An exciton in a spherical nanocrystal

An electron (1) and a hole (2) have the mass ratio m₂/m₁ = 1. In excitonic units, without image forces, H = −0.25∇₁² − 0.25∇₂² − 1/r₁₂, in the continuum ball r < 1, with ψ = 0 at its wall. Enclose E, the lowest L = 0 level.

Bounds are rounded outwards (lower ones, floors and orbital energies down, and upper ones and Ritz values up). Gaps and differences come from the printed numbers.

With T₁ and T₂ the kinetic terms, 0.4T₁ + 0.02T₂ − 1/r₁₂ is hydrogen-like with 1/μ = 0.21, so it's at least −μ/2 ≥ −2.39. The rest, with 0.6T₁ and 0.98T₂, has independent particles. Their orbitals, bounded by local energies and named as in hydrogen, put floors under the first levels. The last column is an estimate from above, from the largest basis below.
level | orbitals | their energies | floor | Ritz value
1 | 1s 1s | 1.48, 2.41 | 1.50 | 2.99
2 | 2p 2p | 3.02, 4.94 | 5.57 | 8.10
3 | 2s 1s | 5.92, 2.41 | 5.94 | 10.16
4 | 1s 2s | 1.48, 9.67 | 8.76 | 10.81
5 | 3d 3d | 4.98, 8.13 | 10.72 | 14.69
Given a floor ρ under level 2, Temple's inequality is E ≥ ⟨H⟩ − variance/(ρ − ⟨H⟩) for ⟨H⟩ < ρ. Lehmann's method optimizes it, and can use any later floor that exceeds the previous level's Ritz value, as at level 2.

Let x₁, x₂ and x₁₂ be the distances in units of the radius. Trial functions are (1 − x₁)(1 − x₂) times a polynomial Q in them.
Q = 1 has, in the unit ball, ⟨−½∇₁²⟩ = 5, ⟨−½∇₂²⟩ = 5 and ⟨1/x₁₂⟩ = 25/14. In H these count 0.5, 0.5 and −1 times. So ⟨H⟩ ≈ 2.500 + 2.500 − 1.786, and E ≤ 3.22. With variance 4.247, Temple subtracts 4.247/2.356: E ≥ 1.41, which is weaker than level 1's floor.
Q = 3 + x₁ + x₂ − 2x₁₂ has ⟨−½∇₁²⟩ = 49335/9619, ⟨−½∇₂²⟩ = 49335/9619 and ⟨1/x₁₂⟩ = 20071/9619. So ⟨H⟩ ≈ 2.5645 + 2.5645 − 2.0866, and E ≤ 3.05. With variance 1.548, Temple subtracts 1.548/2.528: E ≥ 2.43.
Q = −15 − 15x₁ − 15x₂ + 17x₁₂ + 10x₁² + 4x₁x₂ + 10x₂² + x₁x₁₂ + x₂x₁₂ − 6x₁₂² has ⟨−½∇₁²⟩ ≈ 5.12568, ⟨−½∇₂²⟩ ≈ 5.12568 and ⟨1/x₁₂⟩ ≈ 2.13649. So ⟨H⟩ ≈ 2.563 + 2.563 − 2.136, and E ≤ 2.99. With variance 0.1242, Temple subtracts 0.1242/2.58: E ≥ 2.94.

All Q up to a given degree, with gaps relative to ⟨1/r₁₂⟩ ≈ 2.13:
degree | functions | level whose floor is used | Lehmann lower | Ritz upper | relative gap | seconds, given the integrals
0 | 1 | 2 | 1.4 | 3.22 | 0.85 | 0.008
1 | 4 | 2 | 2.56 | 3.035 | 0.22 | 0.008
2 | 10 | 2 | 2.956 | 2.9891 | 0.016 | 0.007
3 | 20 | 2 | 2.9821 | 2.98721 | 0.0024 | 0.009
4 | 35 | 2 | 2.98648 | 2.987032 | 2.6e-4 | 0.009
5 | 56 | 2 | 2.98691 | 2.9870198 | 5.2e-5 | 0.01
7 | 120 | 2 | 2.987005 | 2.9870179 | 6.1e-6 | 0.02
9 | 220 | 2 | 2.9870156 | 2.9870178 | 1.0e-6 | 0.05
The first of these printed bounds to beat the floor 1.50 is at degree 1.

At degree 5, keeping only some powers of x₁₂, with the best Ritz value standing for E:
powers | functions | Lehmann | Ritz | E − Lehmann | Ritz − E
0 only | 21 | 2.48 | 3.12 | 0.51 | 0.13
0, 2, 4 | 34 | 2.54 | 3.009 | 0.45 | 0.022
0, 1 | 36 | 2.88 | 2.9954 | 0.11 | 0.0084

The best function's kinetic energies are 2.561 and 2.561 (uncertified). First-order theory gives π²/2 − 1.78607 ≈ 3.149, which misses a correlation energy of 0.16. As the radius varies:
radius | lower | upper
0.6 | 10.5788 | 10.5789
0.8 | 5.3211 | 5.3212
1 | 2.9870 | 2.9871
1.2 | 1.7718 | 1.7719